Ising model on the Cairo pentagonal lattice, with J₁, J₂ and J₄

The infinite Cairo pentagonal lattice has sites (0,0), (4,4) of type A and (1,−3), (−3,−1), (3,1), (−1,3) of type B, repeated with periods (8,0) and (0,8), with metric R² = x² + y². Each site has a spin σ = ±1, and H = Σ J σᵢσⱼ, counting each pair once, with couplings labelled by symmetry class.

class | R² | example | pairs per site
1 | 8 | (5,−1) to (3,1), B–B | 1/3
2 | 10 | (0,0) to (3,1), A–B | 4/3
4 | 26 | (0,0) to (1,5), A–B | 4/3

Bound the ground-state energy per site, E₀, for (J₁, J₂, J₄) = (−5, −4, 5), (−3, 1, −1), (3, −1, 1) and (3, 1, −1).

With spatial averages C = ⟨σᵢσⱼ⟩, the energy per site is E = (1/3)J₁C₁ + (4/3)J₂C₂ + (4/3)J₄C₄. An inequality that holds in every state of a small cluster can be averaged over all the cluster's symmetry images. That makes it a linear constraint on these moments in any configuration, periodic or not. Below, a, b, c, … are the values on a cluster's sites, in order, and brackets give the classes of their pairs. Each step adds a constraint that the last optimum violates, and minimizes E again. The steps were picked from a wider search, with the final certificate known.

For (−5, −4, 5), E = −(5/3)C₁ − (16/3)C₂ + (20/3)C₄. Term by term, E ≥ −41/3 at the moments (C₁, C₂, C₄) = (1, 1, −1).
On the triangle a (5,−1), b (0,0), c (3,1) [ac in class 1; bc in 2; ab in 4], ⟨(a+b−c)²⟩ = 3 − 2C₁ − 2C₂ + 2C₄ ≥ 1, as the sum is odd, so L₁ = 1 − C₁ − C₂ + C₄ ≥ 0. It was −2 at the last optimum; now linear programming gives E ≥ −31/3 at (−1, 1, −1).
On the 4-site cluster a (0,0), b (−1,3), c (4,4), d (5,−1) [ab in 2; bc, cd, da in 4], one of a = b, b ≠ c, c ≠ d, d ≠ a must fail. Their failure rates obey (1 − C₂)/2 + 3(1 + C₄)/2 ≥ 1, or L₂ = 2 − C₂ + 3C₄ ≥ 0. It was −2; now E ≥ −7 at (−1/3, 1, −1/3).
On a (4,4), b (3,1), c (0,0), d (−1,3) [ab, bc, cd in 2; da in 4], one of a = b, b = c, c = d, d ≠ a must fail. Their failure rates obey 3(1 − C₂)/2 + (1 + C₄)/2 ≥ 1, or L₃ = 2 − 3C₂ + C₄ ≥ 0. It was −4/3; now E ≥ −6 at (0, 1/2, −1/2).
The certificate is E + 6 = (5/3)L₁ + (17/12)L₂ + (3/4)L₃, in which no term is negative. From above, a search of periodic cells suggests σ = −1 only where x − y ≡ 0, 2, 12, 14 mod 16 (12-site cell). Per cell 2 of 4, 4 of 16 and 12 of 16 pairs are antiparallel, which matches the optimum, so E₀ = −6.
Relative to the ordering energy (a uniformly random configuration’s energy minus this one’s), 6, the gap went 128%, 72%, 17%, 0, and dropping one constraint reopens it to 28% (L₁), 31% (L₂) or 17% (L₃). For general couplings the multipliers are −J₁/3 on L₁, (J₁ + 2J₂ + 6J₄)/12 on L₂ and (J₁ − 6J₂ − 2J₄)/12 on L₃. Varying J₄ alone, the proof holds for 13/6 ≤ J₄ ≤ 19/2. Below 13/6 the structure is beaten by σ = +1 everywhere, with moments (1, 1, 1). Above 19/2 it is beaten by σ = −1 on type A and σ = +1 on type B, with moments (1, −1, −1).

For (−3, 1, −1), E = −C₁ + (4/3)C₂ − (4/3)C₄. With L₁ to L₃, E ≥ −11/3 at (1, −1, 1).
On the sites of L₁, (b+c−a)² ≥ 1 gives L₄ = 1 − C₁ + C₂ − C₄ ≥ 0. It was −2; now E ≥ −5/3 at (−1, −1, 1).
On a (0,0), b (5,−1), c (4,4), d (−1,3) [da in 2; ab, bc, cd in 4], one of a = b, b = c, c = d, d ≠ a must fail. Their failure rates obey 3(1 − C₄)/2 + (1 + C₂)/2 ≥ 1, or L₅ = 2 + C₂ − 3C₄ ≥ 0. It was −2; now E ≥ −13/9 at (−1/3, −1, 1/3).
On a (4,4), b (−1,3), c (0,0), d (3,1) [bc, cd, da in 2; ab in 4], one of a = b, b ≠ c, c ≠ d, d ≠ a must fail. Their failure rates obey (1 − C₄)/2 + 3(1 + C₂)/2 ≥ 1, or L₆ = 2 + 3C₂ − C₄ ≥ 0. It was −4/3; now E ≥ −4/3 at (0, −1/2, 1/2).
The certificate is E + 4/3 = L₄ + (1/12)L₅ + (1/12)L₆. Take σ = −1 only where x + y ≡ 0, 6, 10 mod 16 (12-site cell). Per cell 2 of 4, 12 of 16 and 4 of 16 pairs are antiparallel, which matches the optimum, so E₀ = −4/3.
Relative to the ordering energy, 4/3, the gap went 175%, 25%, 8.3%, 0, and dropping one constraint reopens it to 75% (L₄), 8.3% (L₅) or 8.3% (L₆). For general couplings the multipliers are −J₁/3 on L₄, (J₁ − 2J₂ − 6J₄)/12 on L₅ and (J₁ + 6J₂ + 2J₄)/12 on L₆. Varying J₄ alone, the proof holds for −3/2 ≤ J₄ ≤ −5/6. Below −3/2 the structure is beaten by σ = +1 everywhere, with moments (1, 1, 1). Above −5/6 it is beaten by σ = −1 on type A and σ = +1 on type B, with moments (1, −1, −1).

For (3, −1, 1), E = C₁ − (4/3)C₂ + (4/3)C₄. With L₁ to L₆, E ≥ −7/3 at (−1, 1/2, −1/2).
The certificate is E + 7/3 = (1/3)L₂ + (1/3)L₃ + (1 + C₁). Take σ = −1 only at (1,−3), (−3,−1), (5,−1), (0,0), (−1,3), (−4,4), with periods (8,8), (8,−8) (12-site cell). Per cell 4 of 4, 4 of 16 and 12 of 16 pairs are antiparallel, which matches the optimum, so E₀ = −7/3.
Relative to the ordering energy, 7/3, dropping one constraint reopens the gap to 19% (L₂) or 19% (L₃). The simpler choice of σ = −1 on type A and σ = +1 on type B has moments (1, −1, −1), so the certificate's nonzero terms are L₃ = 4 and 1 + C₁ = 2, and it lies (1/3)·4 + 2 = 10/3 above the lower bound.

For (3, 1, −1), E = C₁ + (4/3)C₂ − (4/3)C₄. With L₁ to L₆, E ≥ −7/3 at (−1, −1/2, 1/2).
The certificate is E + 7/3 = (1/3)L₅ + (1/3)L₆ + (1 + C₁). Take σ = −1 only at (5,−1), (0,0), (−5,1), (−1,3), (7,3), (4,4), with periods (8,8), (8,−8) (12-site cell). Per cell 4 of 4, 12 of 16 and 4 of 16 pairs are antiparallel, which matches the optimum, so E₀ = −7/3.
Relative to the ordering energy, 7/3, dropping one constraint reopens the gap to 19% (L₅) or 19% (L₆). As C₄ = 1/2 − (3/8)L₅ + (1/8)L₆, any configuration within ε of E₀ has 1/2 − (9/8)ε ≤ C₄ ≤ 1/2 + (3/8)ε.

The searches whose results were kept took under 0.01 s, with candidate clusters and inequalities already listed.